Ground state of a quantum tree with six Dirichlet ends

The wires are DG, GH, IJ, IL, KO of length 1; AB, BC, BD, CF, JK, KO of length 2; CE, GI, DO, HO, HO, JO of length 4. On each, the Hamiltonian is −d²/dx². At an end marked O, ψ = 0. At the vertices A to L, ψ is continuous and its outgoing slopes add up to zero. Bound the lowest level λ₁.

Bounds are rounded outwards (lower ones down, upper ones up), and the tabulated energies are rounded up. Gaps come from the printed bounds.

The total length is 41, and cutting AB, BC, BD, CE, CF or IL would isolate a part from O, so rearrangement onto an interval with one free end gives λ₁ ≥ π²/6724 ≥ 0.00146.

The torsion function w solves −w″ = 1. Its vertex values, named after the vertices, obey Σ(own − neighbour's)/ℓ = Σℓ/2, summed over a vertex's wires, of lengths ℓ:

A − B = 2
−A + 3B − C − D = 6
−2B + 5C − E − 2F = 16
−2B + 7D − 4G = 14
−C + E = 8
−C + F = 2
−4D + 9G − 4H − I = 12
−2G + 3H = 9
−G + 9I − 4J − 4L = 12
−4I + 7J − 2K = 14
−J + 4K = 5
−2I + 2L = 1

So (A, B, C, D, E, F, G, H, I, J, K, L) = (39960, 38604, 48096, 23688, 53520, 49452, 19779, 15220, 14243, 10486, 3469, 14582)/678.

wire | ℓ | w, with x from the first end | maximum | ∫w | ∫w²
AB | 2 | 6660/113 − x²/2 | 58.94 at A | 116.5 | 6791.8
BC | 2 | 6434/113 + 8x − x²/2 | 70.94 at C | 128.5 | 8294.3
BD | 2 | 6434/113 − 10x − x²/2 | 56.94 at B | 92.5 | 4362.8
CE | 4 | 8016/113 + 4x − x²/2 | 78.94 at E | 305.1 | 23292.1
CF | 2 | 8016/113 + 2x − x²/2 | 72.94 at F | 144.5 | 10447.0
DG | 1 | 3948/113 − 595x/113 − x²/2 | 34.94 at D | 32.1 | 1035.7
GH | 1 | 6593/226 − 2110x/339 − x²/2 | 29.17 at G | 25.9 | 674.3
GI | 4 | 6593/226 − 14x/339 − x²/2 | 29.17 at G | 105.7 | 2816.4
IJ | 1 | 14243/678 − 1709x/339 − x²/2 | 21.01 at I | 18.3 | 338.2
IL | 1 | 14243/678 + x − x²/2 | 21.51 at L | 21.3 | 455.4
JK | 2 | 5243/339 − 1887x/452 − x²/2 | 15.47 at J | 21.2 | 243.7
DO | 4 | 3948/113 − 761x/113 − x²/2 | 34.94 at D | 75.2 | 1822.4
HO | 4 | 7610/339 − 2449x/678 − x²/2 | 22.45 at H | 50.2 | 800.2
HO | 4 | 7610/339 − 2449x/678 − x²/2 | 22.45 at H | 50.2 | 800.2
JO | 4 | 5243/339 − 2531x/1356 − x²/2 | 15.47 at J | 36.3 | 410.0
KO | 2 | 3469/678 − 2113x/1356 − x²/2 | 5.117 at K | 5.8 | 21.1
KO | 1 | 3469/678 − 1565x/339 − x²/2 | 5.117 at K | 2.6 | 9.2

For a positive function, the least value of −w″/w is a lower bound (Barta), so λ₁ ≥ 1/max w ≥ 0.01266. As a trial state, w gives λ₁ ≤ ∫w/∫w² ≈ 1232/62615, at most 0.01968.

A bound on λ₂ comes from the trace of the Green function. Between vertices it is the inverse R of the conductance matrix, and 339R has the lower triangle

A: 1944
B: 1266 1266
C: 1266 1266 1944
D: 588 588 588 588
E: 1266 1266 1944 588 3300
F: 1266 1266 1944 588 1944 2622
G: 396 396 396 396 396 396 495
H: 264 264 264 264 264 264 330 446
I: 156 156 156 156 156 156 195 130 611
J: 96 96 96 96 96 96 120 80 376 440
K: 24 24 24 24 24 24 30 20 94 110 197
L: 156 156 156 156 156 156 195 130 611 376 94 950

Setting ψ = 0 at all vertices lowers no level, and reduces Σ1/λₙ by T = Σℓ(Rᵤᵤ + Rᵤᵥ + Rᵥᵥ)/3 = (8952 + 8952 + 4884 + 28752 + 13020 + 1479 + 1271 + 5204 + 1427 + 2172 + 1494 + 2352 + 1784 + 1784 + 1760 + 394 + 197)/1017 = 9542/113. It leaves the lowest levels π²/16 and π²/16. So 1/λ₁ ≤ T + 16/π², or λ₁ ≥ 0.01161, and 1/λ₂ ≤ T + 32/π² − 1/0.01968, or λ₂ ≥ 0.0271.

The energy of w is 1232/62615 ≈ 0.01968, and its variance is 41/62615 − 0.01968² ≈ 0.0002675. Temple's bound is 0.01968 − 0.0002675/(0.0271 − 0.01968), which leaves nothing. Each further step solves −v″ = w and replaces w by v. The table gives its energy and variance, and Temple's bound both with λ₂ ≥ 0.0271 and with λ₂ ≥ 0.0886, which an exact count of levels proves.

step | upper | variance | lower, with 0.0271 | with 0.0886 | smaller gap/upper | time so far
1 | 0.01968 | 0.0002675 | no bound | 0.01579 | 20% | <1 ms
2 | 0.0175645 | 5.851×10⁻⁶ | 0.016950 | 0.017482 | 0.47% | 3 ms
3 | 0.0174869 | 2.224×10⁻⁷ | 0.0174637 | 0.0174837 | 0.018% | 6 ms
4 | 0.017483872 | 8.6×10⁻⁹ | 0.01748297 | 0.01748375 | 0.00070% | 9 ms